Four-photon Rabi model with a Kerr term: can a converged truncation be trusted?

A doublet (σz = ±1, σ₊ = σ₋† = |↑⟩⟨↓|) couples to an untruncated oscillator a. In units of a's quantum,
H = a†a + 0.5σz + 0.006a†²a² + 0.002(a⁴ + a†⁴)(σ₊ + σ₋).
Among the states that H connects to |1,↓⟩ (one quantum), the lowest level seems to settle when a few are kept. Is that plateau the sector's ground energy?

Bounds are rounded outwards (lower ones down, upper ones up). Gaps and percentages come from the printed numbers, and the percentage for the plateau is rounded up.

a⁴σ₊ annihilates |1,↓⟩, and a†⁴σ₊ and a†⁴σ₋ alternately generate |1,↓⟩, |5,↑⟩, |9,↓⟩, |13,↑⟩, |17,↓⟩, …. In this chain d(n) = ⟨n|H|n⟩ and β(n) = ⟨n−1|H|n⟩², counting sites from 0.
|8j+1,↓⟩: d(2j) = (8j+1) − 0.5 + 0.006(8j+1)(8j) = 0.384j² + 8.048j + 0.5, β(2j) = 0.000004(8j+1)(8j)(8j−1)(8j−2).
|8j+5,↑⟩: d(2j+1) = (8j+5) + 0.5 + 0.006(8j+5)(8j+4) = 0.384j² + 8.432j + 5.62, β(2j+1) = 0.000004(8j+5)(8j+4)(8j+3)(8j+2).
Thus d = 0.5, 5.62, 8.932, 14.436, 18.132, 24.02, 28.1, 34.372, … and β = 0, 0.00048, 0.012096, 0.06864, 0.22848, 0.57456, 1.2144, 2.280096, ….

Cut after sites 1, 2, 3, 4, 6 and 8, the chain gives the upper bounds 0.49990626, 0.49990623, 0.49990623, 0.49990623, 0.49990623 and 0.49990623.

Further along, a flat wave of alternating sign has about this energy:
n | (d(n) + d(n+1))/2 | β(n+1) | β(n+2) | mean d minus both √β
2 | 11.684 | 0.06864 | 0.22848 | 10.9
4 | 21.076 | 0.57456 | 1.2144 | 19.2
10 | 53.86 | 14.30352 | 20.340096 | 45.6
20 | 123.86 | 194.37936 | 234.396096 | 94.6
40 | 321.46 | 2858.18544 | 3148.332096 | 212
100 | 1375.06 | 106029.68688 | 110297.052096 | 717
200 | 4667.06 | 1667254.25328 | 1700702.892096 | 2072
400 | 17011.06 | 26444504.02608 | 26709360.972096 | 6701

For any weight q > 0, a link can lower the energy by at most qψ(n)² + (β/q)ψ(n−1)², by a completed square. So H ≥ diag R, with R(n) = d(n) − q(n) − β(n+1)/q(n+1) and q(0) = 0. The weights q(2j) = 0.005(8j+1)(8j) and q(2j+1) = 0.005(8j+5)(8j+4) give
R(2j) = 0.384j² + 8.048j + 0.5 − 0.005(8j+1)(8j) − 0.0008(8j+3)(8j+2) = 0.0128j² + 7.976j + 0.4952,
R(2j+1) = 0.384j² + 8.432j + 5.62 − 0.005(8j+5)(8j+4) − 0.0008(8j+7)(8j+6) = 0.0128j² + 7.9888j + 5.4864.
So the lowest energy is E ≥ R(0) = 0.4952.

Now keep up to 3 sites exact. Beyond site 2, R(n) ≥ R(3) = 13.488 ≥ x = 0.49989, so there the pivots of H − x, eliminated inwards by p(n) = d(n) − x − β(n+1)/p(n+1), are at least q(n). From q(3) = 0.78, rounding down:
p(2): 8.43211 − 0.06864/0.78 → 8.34411
p(1): 5.12011 − 0.012096/8.34411 → 5.11866
p(0): 0.00011 − 0.00048/5.11866 → 0.00001
All are positive, so E ≥ 0.49989. Each row below is a separate certificate, whose pivots keep more digits than the worked ones. With S = d(0) − E ≈ 9.38e-5:
last site kept | lower (pivots) | upper (chain cut there) | gap/S | time
1 | 0.49990563 | 0.49990626 | 0.0067 | 5 ms
2 | 0.4999062251 | 0.4999062255 | 4.3e-6 | 4 ms

So the plateau is the lowest level, to within 0.006% of S. The last trial state peaks on site 0, |1,↓⟩, with ⟨a†a⟩ ≈ 1.00 and ⟨σz⟩ ≈ −1.000 (uncertified). The first bound is short by 5017% of S.